Temple and Schur bounds for Cr₃Ni as a cubane

Sites 1, 3, 4 are Cr³⁺ (s = 3/2); site 2 is Ni²⁺ (s = 1). H = Σ J Sᵢ·Sⱼ over 6 bonds (model values, cm⁻¹):
J = 20 on 1–2
J = 18 on 2–4
J = 16 on 1–3, 1–4, 2–3
J = 12 on 3–4
Bound E(S), the lowest energy of total spin S, and find the ground state's spin.

Bounds are rounded outwards (lower ones down, upper ones up), and the terms of Schur's sum are rounded up. Errors and differences come from the printed numbers.

With S(…) summing spins, H is H₀ = 20 S₁·S₂ + 12 S₃·S₄ + 16 S(1,2)·S(3,4) plus V = 2 S₂·S₄. If S(1,2) and S(3,4) have spins a and b, H₀ has Kambe's levels ε = 2 a(a+1) − 2 b(b+1) + 8 S(S+1) − 102.5. Also 2 S₂·S₄ ≥ −2×1×(3/2 + 1) = −5.

By Weyl, a sector's nth level is at least its nth ε − 5; ρ is this bound for n = 2. Its first Kambe state has ⟨H⟩ = η ≥ E, where each bond of V adds J × projection factors × the dot product of the groups it joins. V's squared elements w to other states follow from 6j symbols, and only nonzero ones are listed. Temple gives E ≥ η − Σw/(ρ − η) if η < ρ. The Schur complement gives E ≥ L if L < ρ and Σ w/(ε − 5 − L) ≤ η − L.

S = 1/2, 6 multiplets: (a, b) = (5/2, 3) at ε = −103, (3/2, 2) at −101, (1/2, 1) at −99, (1/2, 0) at −95, …
  η = −103 + 2×(2/5)×(1/2)×(−10) = −107, and ρ = −106.
  To (3/2, 2) at −101: w = 2²×63/100 = 2.52
  To (5/2, 2) at −91: w = 2²×7/100 = 0.28
  Temple: E ≥ −107 − 2.8/1 ≥ −109.800, worse than Weyl's −108.
  Schur: L = −108.18 works, as 2.52/2.18 + 0.28/12.18 ≤ 1.156 + 0.023 = 1.179 ≤ 1.18. Weyl's −108 is better.

S = 3/2, 9 multiplets: (a, b) = (3/2, 3) at ε = −89, (1/2, 2) at −83, (5/2, 3) at −79, (3/2, 2) at −77, …
  η = −89 + 2×(4/15)×(1/2)×(−6) = −90.6, and ρ = −88.
  To (1/2, 2) at −83: w = 2²×7/8 = 3.5
  To (5/2, 3) at −79: w = 2²×9/25 = 1.44
  To (3/2, 2) at −77: w = 2²×7/125 = 0.224
  To (5/2, 2) at −67: w = 2²×9/1000 = 0.036
  Temple: E ≥ −90.6 − 5.2/2.6 ≥ −92.600.
  Schur: L = −91.746 works, as 3.5/3.746 + 1.44/7.746 + 0.224/9.746 + 0.036/19.746 ≤ 0.9344 + 0.186 + 0.023 + 0.0019 = 1.1453 ≤ 1.146.

Diagonalization certifies −107.5540 ≤ E(1/2) ≤ −107.5539. Errors from that upper end, relative to η − E ≈ −107 + 107.5539 = 0.5539, with Schur and Ritz keeping the lowest Kambe states exactly:
  Weyl: ≥ −108 (81%)
  Temple: ≥ −109.800 (406%)
  1 state: ≥ −108.18 (113%), ≤ −107 (100%)
  2 states: ≥ −107.694 (25%), ≤ −107.477 (14%)
  3 states: ≥ −107.5559 (0.36%), ≤ −107.5452 (1.6%)
  5 states: ≥ −107.5554 (0.27%), ≤ −107.5465 (1.3%)
Second-order perturbation theory, −107 − 2.52/2 − 0.28/12 ≈ −108.283, is too low by 132% of η − E.

For other spins Weyl gives E(5/2) ≥ −60 from (1/2, 3), E(7/2) ≥ −4 from (1/2, 3), E(9/2) ≥ 74 from (3/2, 3), and no less for the rest. So S = 1/2 is lowest, by between −91.746 + 107.5539 = 15.8079 and −90.6 + 107.554 = 16.954 cm⁻¹.